The zero-point energy of springs on a graph of six sites and nine bonds

Each site has a position x and a momentum p = −i∂/∂x. Enclose the lowest eigenvalue E₀ of
  (a) 2H = Σ pᵢ² + 2x₁² + 2x₂² + 2x₃² + 2x₄² + 2x₅² + 2x₆² + 3(x₁ − x₂)² + 3(x₁ − x₃)² + 3(x₂ − x₃)² + 3(x₂ − x₄)² + 3(x₃ − x₄)² + 3(x₃ − x₅)² + 3(x₃ − x₆)² + 3(x₄ − x₆)² + 3(x₅ − x₆)²
  (b) 2H = Σ pᵢ² + x₁² + 4x₂² + x₃² + 4x₄² + x₅² + 4x₆² + 2(x₁ − x₂)² + (x₁ − x₃)² + (x₂ − x₃)² + (x₂ − x₄)² + 2(x₃ − x₄)² + (x₃ − x₅)² + (x₃ − x₆)² + (x₄ − x₆)² + 2(x₅ − x₆)²

Bounds are rounded outwards (lower ones down, upper ones up), and the rounded matrix W has its diagonal lowered where the proof needs it. Percentages come from the rounded numbers as printed.

(a) The potential is xᵀKx/2, with K = [[8, −3, −3, 0, 0, 0], [−3, 11, −3, −3, 0, 0], [−3, −3, 17, −3, −3, −3], [0, −3, −3, 11, 0, −3], [0, 0, −3, 0, 8, −3], [0, 0, −3, −3, −3, 11]]. Dropping the springs gives E₀ ≥ 3√2 ≥ 4.2426, and a product of Gaussians gives E₀ ≤ ½Σ√Kᵢᵢ = 2√2 + 3√11/2 + √17/2 ≤ 9.8650. The exact answer is ½ tr √K, so let W be a rounded, symmetric √K. With A = ∇ + Wx and R = K − W², 2H = A†·A + ΣWᵢᵢ + xᵀRx. If R is diagonally dominant then R ⪰ 0, and ½ tr W is a lower bound. The energy of the state exp(−xᵀWx/2) exceeds that by ¼ tr(RW⁻¹), which is at most (tr R)/(4w) if W ⪰ w > 0.

Keeping only the diagonal and the bonds, take W = [[2.4, −0.6, −0.5, 0, 0, 0], [−0.6, 2.9, −0.5, −0.5, 0, 0], [−0.5, −0.5, 3.8, −0.5, −0.5, −0.5], [0, −0.5, −0.5, 2.8, 0, −0.5], [0, 0, −0.5, 0, 2.4, −0.6], [0, 0, −0.5, −0.5, −0.6, 2.9]].
Then R = [[1.63, −0.07, −0.2, −0.55, −0.25, −0.25], [−0.07, 1.73, −0.2, −0.4, −0.25, −0.5], [−0.2, −0.2, 1.31, −0.2, −0.2, −0.2], [−0.55, −0.4, −0.2, 2.41, −0.55, −0.4], [−0.25, −0.25, −0.2, −0.55, 1.63, −0.07], [−0.25, −0.5, −0.2, −0.4, −0.07, 1.73]], whose diagonal dominates by 0.31, 0.31, 0.31, 0.31, 0.31, 0.31. So E₀ ≥ 8.6. Gershgorin's discs give w = 1.3, and E₀ ≤ 8.6 + 10.44/(4·1.3) = 1379/130 ≤ 10.6077, which does not improve on the earlier upper bound.

Take W = [[2.68, −0.56, −0.5, −0.1, −0.06, −0.06], [−0.56, 3.12, −0.5, −0.52, −0.06, −0.1], [−0.5, −0.5, 3.9, −0.5, −0.5, −0.5], [−0.1, −0.52, −0.5, 3.14, −0.1, −0.52], [−0.06, −0.06, −0.5, −0.1, 2.68, −0.56], [−0.06, −0.1, −0.5, −0.52, −0.56, 3.12]].
Then R = [[0.2368, −0.0636, −0.1, 0.0036, −0.0056, −0.0436], [−0.0636, 0.418, −0.11, −0.1088, −0.0436, 0.0364], [−0.1, −0.11, 0.54, −0.1, −0.1, −0.11], [0.0036, −0.1088, −0.1, 0.3296, 0.0036, −0.1088], [−0.0056, −0.0436, −0.1, 0.0036, 0.2368, −0.0636], [−0.0436, 0.0364, −0.11, −0.1088, −0.0636, 0.418]], whose diagonal dominates by 0.0204, 0.0556, 0.02, 0.0048, 0.0204, 0.0556. So E₀ ≥ 9.32. Gershgorin's discs give w = 1.38, and E₀ ≤ 9.32 + 2.1792/(4·1.38) = 5586/575 ≤ 9.7148.

Hence 9.32 ≤ E₀ ≤ 9.7148, a gap of 7.2% of the upper bound on what the springs add (9.7148 − 4.2426 = 5.4722). Numerically (uncertified) E₀ ≈ 9.4783, so the upper bound has 60% of the slack.

(b) Now K = [[4, −2, −1, 0, 0, 0], [−2, 8, −1, −1, 0, 0], [−1, −1, 7, −2, −1, −1], [0, −1, −2, 8, 0, −1], [0, 0, −1, 0, 4, −2], [0, 0, −1, −1, −2, 8]]. Without springs, E₀ ≥ 9/2 = 4.5, and a product of Gaussians gives E₀ ≤ ½Σ√Kᵢᵢ = 2 + 3√2 + √7/2 ≤ 7.5656.

Take W = [[1.7, −0.4, −0.2, 0, 0, 0], [−0.4, 2.6, −0.2, −0.2, 0, 0], [−0.2, −0.2, 2.4, −0.4, −0.2, −0.2], [0, −0.2, −0.4, 2.7, 0, −0.2], [0, 0, −0.2, 0, 1.7, −0.4], [0, 0, −0.2, −0.2, −0.4, 2.6]].
Then R = [[0.91, −0.32, −0.26, −0.16, −0.04, −0.04], [−0.32, 1, −0.16, −0.02, −0.04, −0.08], [−0.26, −0.16, 0.92, −0.04, −0.26, −0.16], [−0.16, −0.02, −0.04, 0.47, −0.16, −0.02], [−0.04, −0.04, −0.26, −0.16, 0.91, −0.32], [−0.04, −0.08, −0.16, −0.02, −0.32, 1]], whose diagonal dominates by 0.09, 0.38, 0.04, 0.07, 0.09, 0.38. So E₀ ≥ 6.85. Gershgorin's discs give w = 1.1, and E₀ ≤ 6.85 + 5.21/(4·1.1) = 707/88 ≤ 8.0341, which does not improve on the earlier upper bound.

Take W = [[1.85, −0.45, −0.25, −0.05, 0, 0], [−0.45, 2.7, −0.2, −0.2, 0, 0], [−0.25, −0.2, 2.5, −0.4, −0.25, −0.2], [−0.05, −0.2, −0.4, 2.75, −0.05, −0.2], [0, 0, −0.25, −0.05, 1.85, −0.45], [0, 0, −0.2, −0.2, −0.45, 2.7]].
Then R = [[0.31, −0.0125, −0.0225, 0.04, −0.065, −0.06], [−0.0125, 0.4275, −0.1525, −0.0125, −0.06, −0.08], [−0.0225, −0.1525, 0.385, −0.005, −0.0225, −0.1525], [0.04, −0.0125, −0.005, 0.1925, 0.04, −0.0125], [−0.065, −0.06, −0.0225, 0.04, 0.31, −0.0125], [−0.06, −0.08, −0.1525, −0.0125, −0.0125, 0.4275]], whose diagonal dominates by 0.11, 0.11, 0.03, 0.0825, 0.11, 0.11. So E₀ ≥ 7.175. Gershgorin's discs give w = 1.1, and E₀ ≤ 7.175 + 2.0525/(4·1.1) ≤ 7.6415, which does not improve on the earlier upper bound.

Hence 7.175 ≤ E₀ ≤ 7.5656, a gap of 13% of the upper bound on what the springs add (7.5656 − 4.5 = 3.0656). Numerically E₀ ≈ 7.3926, so the lower bound has 56% of the slack.